Spin conditions in density-matrix bounds: VF₃, (6e, 7o)

The model geometry, chosen for the triplet, is planar C2v, with these bond lengths in Å: V–F1, V–F3 1.74; V–F2 1.73. Angle: F1–V–F2 122°. H is the Coulomb Hamiltonian of 6 electrons in the 7 natural orbitals of a CASSCF/def2-SVP solution, averaged equally over ³A₂ and ¹A₂, with 22 inner orbitals (11 a₁, 1 a₂, 4 b₁, 6 b₂) kept full. This finite model is defined by its integrals in double precision, and its lower bounds say nothing about the continuum.

Orbitals (C2v labels; main atomic weights; outer means beyond the valence shells):
1 (a₁): σ(V–F1, V–F3); F1/F3 2p 81%, F1/F3 2s 9%
2 (b₂): σ(V–F1, V–F3); F1/F3 2p 78%, V 3d 12%
3 (a₁), 4 (a₂): V 3d
5 (b₂): partly outer
6 (a₁): partly outer F1/F3 p
7 (b₁): outer

The determinant Φ with occupations |2211000⟩ and unpaired spins up lies at −1240.9864 hartree. E is H's lowest triplet eigenvalue, in millihartree (mEh) from there, and −E will be called the correlation energy. How much does each way of imposing the spin tighten the lower bound, and can the bounds order the triplet and the singlet of this H?

Energy bounds are rounded outwards (lower ones down, upper ones up). The gaps and percentages that follow come from the printed numbers.

⟨H⟩ is linear in the one- and two-electron density matrices (the moments), so its minimum under conditions that every state obeys is a lower bound, here certified in interval arithmetic. The minimizing moments are called the optimum. With annihilators a, occupations n = a†a and their total N, ⟨B†B⟩ ≥ 0 for any linear combination B of monomials aa (D), a†a† (Q) or a†a (G). For aaa (T1) or a†aa (T2), the three-electron terms cancel in ⟨B†B + BB†⟩ ≥ 0. T2′ is ⟨B†B + CC†⟩ ≥ 0, where C is of type a†aa and B adds single annihilators to it.

Full CI (149 ³A₂ functions) gives a state Ψ with the leading weights |2211000⟩ 0.986, |1111110⟩ 0.0064, |2011200⟩ 0.0020, |0211020⟩ 0.0016, |2011020⟩ 0.0015, |0211200⟩ 0.0014 and occupations 1.987, 1.986, 1.000, 1.000, 0.014, 0.013, 0.000. Ψ proves E ≤ −33.895 and is numerically exact, so a lower bound's gap to that is its own slack. The lowest singlet (¹A₂, led by |2211000⟩ 0.987, |1111110⟩ 0.0064) is at most 12.612, the lowest quintet (⁵A₂, led by |2111100⟩ 0.575, |1211010⟩ 0.417) is at most 944.0 and the lowest septet (⁷A₂, led by |1111110⟩ 1.00) is at most 1936.1.

With only ⟨X(N − 6)⟩ = 0, for X = 1 or a†a, every spin is admitted. ⟨X(S_z − 1)⟩ = 0 admits every S ≥ 1. ⟨S²⟩ = 2 on spin-averaged moments admits mixtures, such as 2/3 singlet and 1/3 quintet (2/3×0 + 1/3×6 = 2). Those trial states give 2/3×12.612 + 1/3×944.0 ≈ 323.1, which is above E, so this mixture does no harm. One can also fix ⟨S²⟩ together with any S_z of the triplet. In the top component, S_z = 1, which is Ψ's and has 4 ↑ and 2 ↓ electrons, ⟨S₋S₊⟩ = 2 − 1×2 = 0, so ⟨XS₊⟩ = 0 as well.

Lower bounds on E, with gaps over the correlation energy (– was not run):
imposed | moments | DQG | DQG+T1 | DQG+T1+T2′ | seconds | ⟨S²⟩ at DQG
no spin | 203 | −35.608 (5.1%) | −34.591 (2.1%) | −33.920 (0.074%) | 0.2/0.4/1.4 | 2.00
S², averaged | 203 | −35.604 (5.0%) | −34.317 (1.2%) | −33.919 (0.071%) | 0.2/0.4/1.4 | 2.00
S_z = 1 alone | 493 | −34.176 (0.83%) | −33.971 (0.22%) | – | 0.4/0.8 | 2.00
S², S_z = 0 | 493 | −35.216 (3.9%) | −34.257 (1.1%) | – | 0.5/1.1 | 2.00
S², S_z = 1, S₊ | 493 | −34.167 (0.80%) | −33.969 (0.22%) | −33.898 (0.0089%) | 0.6/1.2/6.6 | 2.00

The top component closes 84% of the averaged DQG gap.

Even in the top component, the DQG optimum violates T1, for example on orbitals 1, 2 [σ(V–F1, V–F3)], 4 [V 3d], 6 [partly outer F1/F3 p] and 7 [outer]. Take B₁ = a₆↑a₄↑a₁↑ and B₂ = a₇↑a₂↑a₁↑ (braces are anticommutators).
rounded mean of | Ψ | DQG
{B₁†, B₁} = n₁↑n₄↑n₆↑ + (1−n₁↑)(1−n₄↑)(1−n₆↑) = 1 − n₁↑ − n₄↑ − n₆↑ + n₁↑n₄↑ + n₁↑n₆↑ + n₄↑n₆↑ | 0.00319 | 0.00301
{B₂†, B₂} = n₁↑n₂↑n₇↑ + (1−n₁↑)(1−n₂↑)(1−n₇↑) | 0.00016 | 0.00000
{B₁†, B₂} = [n₁↑ + (1−n₁↑)]a†₄↑a†₆↑a₇↑a₂↑ = a†₄↑a†₆↑a₇↑a₂↑ | 0.00054 | 0.00060
In the last column B₂ has a mean square of about zero, which by Cauchy–Schwarz leaves no room for such a cross term. For B = B₁ − 4B₂, ⟨B†B + BB†⟩ = 0.00301 + 16×0.00000 − 8×0.00060 = −0.00179, against 0.00143 in Ψ. Alone, this 2×2 block gains next to nothing.

With averaged moments, the DQG optimum violates T1, for example on orbitals 3 [V 3d] and 5 [partly outer]. For B = a₅↑a₃↓a₃↑, {B†, B} = n₃↑n₃↓n₅↑ + (1−n₃↑)(1−n₃↓)(1−n₅↑) = 1 − n₃↑ − n₃↓ − n₅↑ + n₃↑n₃↓ + n₃↑n₅↑ + n₃↓n₅↑ has the mean 0.0001 in the averaged Ψ, but −0.0011 in that optimum.

With averaged moments, the DQG optimum violates T2, for example on orbitals 3 [V 3d], 5 [partly outer] and 6 [partly outer F1/F3 p]. Take B₁ = a†₅↓a₆↑a₃↓ and B₂ = a†₆↓a₅↑a₃↓.
rounded mean of | averaged Ψ | DQG
{B₁†, B₁} = n₃↓(1−n₅↓)n₆↑ + (1−n₃↓)n₅↓(1−n₆↑) = n₅↓ − n₃↓n₅↓ + n₃↓n₆↑ − n₅↓n₆↑ | 0.0035 | 0.0025
{B₂†, B₂} = n₃↓n₅↑(1−n₆↓) + (1−n₃↓)(1−n₅↑)n₆↓ | 0.0035 | 0.0014
{B₁†, B₂} = −[n₃↓ + (1−n₃↓)]a†₆↑a†₆↓a₅↓a₅↑ = −a†₆↑a†₆↓a₅↓a₅↑ | −0.0033 | −0.0030
In the last column the cross term's size exceeds the Cauchy–Schwarz limit √(0.0025×0.0014) = 0.0019. For B = B₁ + B₂, ⟨B†B + BB†⟩ = 0.0025 + 0.0014 − 2×0.0030 = −0.0021, against 0.0004 in the averaged Ψ.

The singlet is bounded with averaged moments and ⟨S²⟩ = 0. With the top component's bounds and the two trial energies, that encloses its height above the triplet.
conditions | singlet ≥ | at least | at most
DQG | 11.413 | 11.413 − (−33.895) = 45.308 | 12.612 − (−34.167) = 46.779
DQG+T1 | 12.266 | 12.266 − (−33.895) = 46.161 | 12.612 − (−33.969) = 46.581
DQG+T1+T2′ | 12.587 | 12.587 − (−33.895) = 46.482 | 12.612 − (−33.898) = 46.510
DQG proves that the triplet is the lower of the two in these orbitals, and the last rung pins the splitting to a width of 0.028, or 0.060% of the trial energies' difference.